Sums of squares for a spin-½ chain of period two with XXX, ZZ and XZ terms

Each cell n ∈ ℤ has two spins ½, with Pauli matrices (Xₙ, Yₙ, Zₙ) and (X′ₙ, Y′ₙ, Z′ₙ), and

H = Σₙ [XₙX′ₙXₙ₊₁ − Z′ₙZₙ₊₁ − 0.75 XₙZ′ₙ + ZₙZ′ₙ].

Bound the ground-state energy per cell, e, by writing H as a constant plus squares.

Bounds are rounded outwards (lower ones down, upper ones up), but values after ≈ are rounded to the nearest. Gaps come from the printed numbers.

Term by term, e ≥ −3.75. Anticommuting terms do better: (−Z′₁Z₂ + X₂X′₂X₃ − 0.75X₂Z′₂)² = 2.5625, which leaves Z₁Z′₁, so e ≥ −1 − √2.5625 ≥ −2.601.

A square A†A has a nonnegative mean, and a Pauli string's lies in [−1, 1]. Write ≃ for equality once summed over translates.
A = 4 − X₁Z′₁ + 4Z₁Z′₁ has A†A = 33 − 8X₁Z′₁ + 32Z₁Z′₁.
B = 3 − 2Z′₁Z₂ − X₂Z′₂ + 2X₂X′₂X₃ has B†B = 18 − 12Z′₁Z₂ − 6X₂Z′₂ + 12X₂X′₂X₃ ≃ 18 − 6X₁Z′₁ − 12Z′₁Z₂ + 12X₁X′₁X₂.
The summand of H is then ≃ (1/32) A†A + (1/12) B†B − 81/32, so e ≥ −81/32 ≈ −2.5313.

A better choice:
C = 9 + 2iY₂ − 7Z′₁Z₂ − 5X₂Z′₂ + 4X₂X′₂X₃ has C†C = 175 − 28Z′₁X₂ − 126Z′₁Z₂ − 90X₂Z′₂ + 20Z₂Z′₂ + 72X₂X′₂X₃ − 16Z₂X′₂X₃ ≃ 175 − 90X₁Z′₁ + 20Z₁Z′₁ − 28Z′₁X₂ − 126Z′₁Z₂ + 72X₁X′₁X₂ − 16Z₁X′₁X₂.
D = 2Z′₁ + 9X₂ + 4X₁X′₁ + Z₁X′₁ − 8iY₂Z′₂ has D†D = 166 + 36Z′₁X₂ + 144Z₂Z′₂ + 72X₁X′₁X₂ + 18Z₁X′₁X₂ ≃ 166 + 144Z₁Z′₁ + 36Z′₁X₂ + 72X₁X′₁X₂ + 18Z₁X′₁X₂.
The summand of H is then ≃ 0.00794 C†C + 0.00584 D†D − 2.35894 − 0.0354 X₁Z′₁ + 0.00024 Z₁Z′₁ + 0.01208 Z′₁X₂ + 0.00044 Z′₁Z₂ + 0.00784 X₁X′₁X₂ + 0.02192 Z₁X′₁X₂, so e ≥ −2.43686, after subtracting the sizes of the leftover strings.

Matrix-product states of bond dimension χ give e ≤ −2.36883 (χ = 2) and −2.36885 (χ = 4 to 32). From its unrounded means, the best has ⟨C†C⟩ = 0.513 and ⟨D†D⟩ = 1.071. With their weights these contribute 0.0041 + 0.0063 = 0.0104 to its excess of about 0.0680 over −2.43686, and the leftover strings the rest. The best product state found has −2.13995, which puts the correlation energy at about 0.22890. Gaps to −2.36885 below are fractions of that.

A semidefinite program finds the best squares built from all strings, of limited length, in a window of sites (ordered 1, 1′, 2, …), with leftover terms of H bounded by their size:

most factors | most sites spanned | window | strings | e ≥ | gap | time
1 | 1 | 4 | 13 | −3.25001 | 385% | 0.02 s
1 | 1 | 12 | 37 | −3.25001 | 385% | 0.03 s
2 | 2 | 4 | 40 | −2.601 | 101% | 0.03 s
2 | 2 | 10 | 112 | −2.3767 | 3.4% | 0.2 s
2 | 3 | 6 | 100 | −2.3706 | 0.76% | 0.1 s
3 | 3 | 4 | 112 | −2.601 | 101% | 0.09 s
3 | 3 | 6 | 208 | −2.3700 | 0.50% | 0.8 s
2 | 3 | 10 | 184 | −2.3703 | 0.63% | 1 s
3 | 3 | 8 | 304 | −2.36897 | 0.052% | 11 s
3 | 4 | 6 | 397 | −2.3700 | 0.50% | 4 s

So −2.36897 ≤ e ≤ −2.36885. The lower bound comes from the row (3, 3, 8), by a separate certificate that is not printed. The row (2, 3, 6) falls from −2.3706 to −2.3749 when the squares may not use Xₙ anywhere, −2.3725 without Zₙ, −2.3723 without Z′ₙ, −2.3714 without YₙZ′ₙ, −2.3714 without XₙX′ₙ, −2.3712 without Z′ₙYₙ₊₁, −2.3712 without X′ₙXₙ₊₁ and −2.3711 without X′ₙZₙ₊₁. Other strings, which it uses no more than these, were not tested.

uncertified mean | best row's optimum | trial state
XₙX′ₙXₙ₊₁ | −0.439 | −0.439
Z′ₙZₙ₊₁ | 0.827 | 0.827
XₙZ′ₙ | 0.341 | 0.341
ZₙZ′ₙ | −0.847 | −0.847
Z′ₙXₙ₊₁ | −0.279 | −0.280
ZₙX′ₙXₙ₊₁ | −0.071 | −0.069